Completing the square for a particle on the 4-sphere

(a) A particle on the unit 4-sphere has H = −∇² + V with V = −2 cos²θ (ħ²/2m = 1), where θ is the angle from a pole. E₀ is its lowest energy. Bound E₀ from below by factorizing H, and from above by a trial state.
(b) As in (a), with V = −6 cos²θ.
(c) As in (a), with V = −10 cos²θ.

Bounds are rounded outwards (lower ones down, upper ones up). Gaps, and the percentages by which bounds miss, come from the rounded numbers as printed.

(a) The ground state has no node, so work among functions of θ alone. Here ∇²ψ = ψ″ + 3ψ′ cot θ, with weight sin³θ. With c = cos θ ∈ [−1, 1], V = −2c².

For real W(θ), integrating ‖ψ′ + Wψ‖² by parts gives H = A†A + U, with A = d/dθ + W and U = V + div W − W², where div W = W′ + 3W cot θ. As A†A ≥ 0, E₀ ≥ inf U, and a number lies under U if the difference can be written with no negative term.

With W = ac sin θ, U = a²c⁴ + (−a² + 5a − 2)c² − a, and inf U is largest near a = 0.419. For W = (5c/12) sin θ,
  div W = 25c²/12 − 5/12 and W² = 25c²/144 − 25c⁴/144
  U = 25c⁴/144 − 13c²/144 − 5/12
  U + 857/2000 = 25c⁴/144 − 13c²/144 + 71/6000 = (25/144)(c² − 13/50)² + 7/72000 ≥ 0
so E₀ ≥ −857/2000 = −0.4285.

With W = (bc³ + ac) sin θ, U = b²c⁸ + (2ab − b²)c⁶ + (a² − 2ab + 7b)c⁴ + (−a² + 5a − 3b − 2)c² − a, and inf U is largest near a = 0.419 and b = −0.0242. For W = (21c/50 − c³/40) sin θ,
  div W = −7c⁴/40 + 87c²/40 − 21/50 and W² = −c⁸/1600 + 173c⁶/8000 − 987c⁴/5000 + 441c²/2500
  U = c⁸/1600 − 173c⁶/8000 + 14c⁴/625 − 7c²/5000 − 21/50
  U + 841/2000 = (49/50000)(c² − 5/7)² + c⁴(1 − c²)(21/1000 − c²/1600) + 21c⁴/50000 ≥ 0
so E₀ ≥ −841/2000 = −0.4205.

Upper bound. The mean energy of any trial state is at least E₀. Take ψ = 1 + 7c²/32, so that ψ′ = −(7c/16) sin θ. Averaging over the normalized measure, ⟨cⁿ⁺²⟩/⟨cⁿ⟩ = (n + 1)/(n + 5) and odd moments vanish, so ⟨c²⟩ = 1/5, ⟨c⁴⟩ = 3/35 and ⟨c⁶⟩ = 1/21. Then
  norm = ⟨49c⁴/1024 + 7c²/16 + 1⟩ = 21/5120 + 7/80 + 1 = 5589/5120
  kinetic = ⟨−49c⁴/256 + 49c²/256⟩ = −21/1280 + 49/1280 = 7/320
  potential = ⟨−49c⁶/512 − 7c⁴/8 − 2c²⟩ = −7/1536 − 3/40 − 2/5 = −3683/7680
and E₀ ≤ (7/320 − 3683/7680)/(5589/5120) = −7030/16767 < −0.419275.

So −0.420500 ≤ E₀ ≤ −0.419275, a gap of 0.078% of the zero-point energy (1.58). Numerically (uncertified) E₀ ≈ −0.4192937. On the same scale the lower bounds −0.428500 and −0.420500 miss it by 0.58% and 0.076%, and the upper by 0.0012%. In the numerical state, and for the last W, ⟨A†A⟩ makes up under 1% of E₀ + 841/2000 and ⟨U + 841/2000⟩ the rest.

(b) With c = cos θ ∈ [−1, 1], V = −6c².

With W = ac sin θ, U = a²c⁴ + (−a² + 5a − 6)c² − a, and inf U is largest near a = 1.33. For W = (4c/3) sin θ,
  div W = 20c²/3 − 4/3 and W² = 16c²/9 − 16c⁴/9
  U = 16c⁴/9 − 10c²/9 − 4/3
  U + 217/144 = 16c⁴/9 − 10c²/9 + 25/144 = (16/9)(c² − 5/16)² ≥ 0
so E₀ ≥ −217/144 > −1.5070.

Upper bound. Take ψ = 1 + 3c²/4, so that ψ′ = −(3c/2) sin θ. Averaging over the normalized measure, ⟨cⁿ⁺²⟩/⟨cⁿ⟩ = (n + 1)/(n + 5) and odd moments vanish, so ⟨c²⟩ = 1/5, ⟨c⁴⟩ = 3/35 and ⟨c⁶⟩ = 1/21. Then
  norm = ⟨9c⁴/16 + 3c²/2 + 1⟩ = 27/560 + 3/10 + 1 = 151/112
  kinetic = ⟨−9c⁴/4 + 9c²/4⟩ = −27/140 + 9/20 = 9/35
  potential = ⟨−27c⁶/8 − 9c⁴ − 6c²⟩ = −9/56 − 27/35 − 6/5 = −597/280
and E₀ ≤ (9/35 − 597/280)/(151/112) = −210/151 < −1.3907.

So −1.5070 ≤ E₀ ≤ −1.3907, a gap of 2.5% of the zero-point energy (4.61). Numerically (uncertified) E₀ ≈ −1.39328. On the same scale the lower bound misses it by 2.5%, and the upper by 0.056%. In the numerical state, ⟨A†A⟩ makes up 1% of E₀ + 217/144 and ⟨U + 217/144⟩ the other 99%.

(c) With c = cos θ ∈ [−1, 1], V = −10c².

With W = ac sin θ, U = a²c⁴ + (−a² + 5a − 10)c² − a, and inf U is largest near a = 2.17. For W = 2c sin θ,
  div W = 10c² − 2 and W² = 4c² − 4c⁴
  U = 4c⁴ − 4c² − 2
  U + 3 = 4c⁴ − 4c² + 1 = 4(c² − 1/2)² ≥ 0
so E₀ ≥ −3.

With W = (bc³ + ac) sin θ, U = b²c⁸ + (2ab − b²)c⁶ + (a² − 2ab + 7b)c⁴ + (−a² + 5a − 3b − 10)c² − a, and inf U is largest near a = 2.47 and b = −0.637. For W = (5c/2 − 2c³/3) sin θ,
  div W = −14c⁴/3 + 29c²/2 − 5/2 and W² = −4c⁸/9 + 34c⁶/9 − 115c⁴/12 + 25c²/4
  U = 4c⁸/9 − 34c⁶/9 + 59c⁴/12 − 7c²/4 − 5/2
  U + 97/36 = 4c⁸/9 − 34c⁶/9 + 59c⁴/12 − 7c²/4 + 7/36 = (c² − 1/4)²(1 − c²)(28/9 − 4c²/9) + c²/36 ≥ 0
so E₀ ≥ −97/36 > −2.69445.

Upper bound. Take ψ = 1 + 3c²/2, so that ψ′ = −3c sin θ. Averaging over the normalized measure, ⟨cⁿ⁺²⟩/⟨cⁿ⟩ = (n + 1)/(n + 5) and odd moments vanish, so ⟨c²⟩ = 1/5, ⟨c⁴⟩ = 3/35 and ⟨c⁶⟩ = 1/21. Then
  norm = ⟨9c⁴/4 + 3c² + 1⟩ = 27/140 + 3/5 + 1 = 251/140
  kinetic = ⟨−9c⁴ + 9c²⟩ = −27/35 + 9/5 = 36/35
  potential = ⟨−45c⁶/2 − 30c⁴ − 10c²⟩ = −15/14 − 18/7 − 2 = −79/14
and E₀ ≤ (36/35 − 79/14)/(251/140) = −646/251 < −2.57370.

A more flexible state does better. Take ψ = 1 + 5c²/4 + 3c⁴/4, so that ψ′ = (−3c³ − 5c/2) sin θ. With ⟨c⁸⟩ = 1/33 and ⟨c¹⁰⟩ = 3/143 as well,
  norm = ⟨9c⁸/16 + 15c⁶/8 + 49c⁴/16 + 5c²/2 + 1⟩ = 3/176 + 5/56 + 21/80 + 1/2 + 1 = 1439/770
  kinetic = ⟨−9c⁸ − 6c⁶ + 35c⁴/4 + 25c²/4⟩ = −3/11 − 2/7 + 3/4 + 5/4 = 111/77
  potential = ⟨−45c¹⁰/8 − 75c⁸/4 − 245c⁶/8 − 25c⁴ − 10c²⟩ = −135/1144 − 25/44 − 35/24 − 15/7 − 2 = −18881/3003
and E₀ ≤ (111/77 − 18881/3003)/(1439/770) < −2.59296.

So −2.69445 ≤ E₀ ≤ −2.59296, a gap of 1.4% of the zero-point energy (7.41). Numerically (uncertified) E₀ ≈ −2.593577. On the same scale the lower bounds −3.00000 and −2.69445 miss it by 5.5% and 1.4%, and the upper bounds −2.57370 and −2.59296 by 0.27% and 0.0083%. In the numerical state, and for the last W, ⟨A†A⟩ makes up under 1% of E₀ + 97/36 and ⟨U + 97/36⟩ the rest.